The lowest band of an electron near a hard edge in a reversing magnetic field

H = −∂²/∂x² + (−i∂/∂y − A(x))² acts in the continuum half-plane, with ψ = 0 at x = 0. The field B = A′ is 1 for 0 < x < 0.5, −1 for 0.5 < x < 1.5 and 1 for x > 1.5, and A(0) = 0. Enclose E, the bottom of the spectrum.

Bounds are rounded outwards (lower ones down, upper ones up), and the least values of G and the parabolas' minima are rounded down. Gaps come from the printed numbers.

Here A = x, −x + 1 and x − 2 in turn. For ψ = e^(iky)f(x), the potential for f is (A − k)², with lowest level E(k). The commutator of the two velocities gives H ≥ B ≥ −1. Keeping some kinetic energy, H ≥ −0.6975∂²/∂x² + 0.55B, a potential with steps 0.55, −0.55 and 0.55 whose spectrum starts above 0.503.

From above, take f = 4x − x² on 0 < x < 4, and 0 elsewhere.
x | ∫f² | ∫f′² | ∫Af² | ∫A²f²
0 to 0.5 | 263/480 | 37/6 | 389/1920 | 1079/13440
0.5 to 1.5 | 2123/240 | 13/3 | −19/20 | 1629/2240
1.5 to 4 | 2375/96 | 65/6 | 1125/128 | 27875/2688
The best k is ⟨A⟩ ≈ 0.2356, with energy 0.6250 + 0.3275 − 0.0555, so E ≤ 0.897.

At k = 0.2, for any continuous F, expanding ∫(f′ + Ff)² ≥ 0 bounds E(k) by the least of G = F′ − F² + (A − 0.2)².
x | F | G | least
0 to 0.25 | −2 + 4.48x | 0.52 + 17.52x − 19.0704x² | 0.520
0.25 to 0.5 | −1.2 + 1.28x | −0.12 + 2.672x − 0.6384x² | 0.508
0.5 to 0.75 | −0.94 + 0.76x | 0.5164 − 0.1712x + 0.4224x² | 0.536
0.75 to 1 | −0.85 + 0.64x | 0.5575 − 0.512x + 0.5904x² | 0.505
1 to 1.25 | −0.73 + 0.52x | 0.6271 − 0.8408x + 0.7296x² | 0.515
1.25 to 1.5 | −0.48 + 0.32x | 0.7296 − 1.2928x + 0.8976x² | 0.516
1.5 to 1.75 | −0.48 + 0.32x | 4.9296 − 4.0928x + 0.8976x² | 0.516
1.75 to 2 | −0.83 + 0.52x | 4.6711 − 3.5368x + 0.7296x² | 0.515
2 to 2.25 | −1.07 + 0.64x | 4.3351 − 3.0304x + 0.5904x² | 0.505
2.25 to 2.5 | −1.25 + 0.72x | 3.9975 − 2.6x + 0.4816x² | 0.507
2.5 to 2.75 | −1.35 + 0.76x | 3.7775 − 2.348x + 0.4224x² | 0.514
2.75 to 3 | −1.35 + 0.76x | 3.7775 − 2.348x + 0.4224x² | 0.514
3 to 3.25 | −1.35 + 0.76x | 3.7775 − 2.348x + 0.4224x² | 0.535
3.25 to 3.5 | −1.09 + 0.68x | 4.3319 − 2.9176x + 0.5376x² | 0.528
above 3.5 | −2.21 + x | 0.9559 + 0.02x | 1.025
So E(0.2) ≥ 0.505, against an uncertified estimate of 0.806.

Outside −3 ≤ k ≤ 3, |A − k| ≥ 2.5 for 0 ≤ x ≤ 1.5. Any zero of A − k then has 2.5 magnetic lengths of uniform field on each side. Cut out with Neumann ends, that oscillator starts above 0.98|B|, and the potential is higher everywhere else, so E(k) ≥ 0.98. In between, E(k) − k² is a minimum of functions linear in k, so it's concave and lies above its chords. Fine step potentials bound E(k) at each node:
k | E(k) ≥ | parabola below E back to the last node (rounded) | its minimum
−3 | 9.484 | – | –
0 | 0.833 | k² + 0.1163k + 0.8330 | 0.829 at −0.06
0.2 | 0.806 | k² − 0.3350k + 0.8330 | 0.804 at 0.17
0.26 | 0.807 | k² − 0.4433k + 0.8547 | 0.805 at 0.222
0.4 | 0.821 | k² − 0.5600k + 0.8850 | 0.806 at 0.28
0.6 | 0.862 | k² − 0.7950k + 0.9790 | 0.821 at 0.4
1 | 0.949 | k² − 1.3825k + 1.3315 | 0.853 at 0.69
1.5 | 0.993 | k² − 2.4120k + 2.3610 | 0.906 at 1.21
2 | 0.999 | k² − 3.4880k + 3.9750 | 0.933 at 1.74
2.5 | 0.999 | k² − 4.5000k + 5.9990 | 0.936 at 2.25
3 | 0.999 | k² − 5.5000k + 8.4990 | 0.936 at 2.75
The weakest stretch, 0 to 0.2, gives E ≥ 0.804.

Finite elements at k = 0.216 give E ≤ 0.806379. Adding nodes where the bound is weakest, with each E(k) bounded to five places:
nodes | weakest k | lower | gap/max abs(B) | seconds
2 | 0.71 | −4.3 | 5.1 | 0.4
4 | 0.07 | 0.07 | 0.74 | 0.7
7 | 2.50 | 0.749 | 0.057 | 1
11 | 0.17 | 0.8053 | 0.0011 | 2
14 | 0.21 | 0.806284 | 9.5e-5 | 2
With 14 nodes, the parabolas stay above the unrounded upper bound outside [0.2, 0.23], so any minimizing k lies there.

At k = 0.216, ⟨x⟩ ≈ 1.99, ⟨(A − k)²⟩ ≈ 0.277 and E″ ≈ 1.0, and the regions hold 0.0136, 0.2572 and 0.7292 of the state (uncertified). The band dips at least 0.193 below the bulk Landau level 1.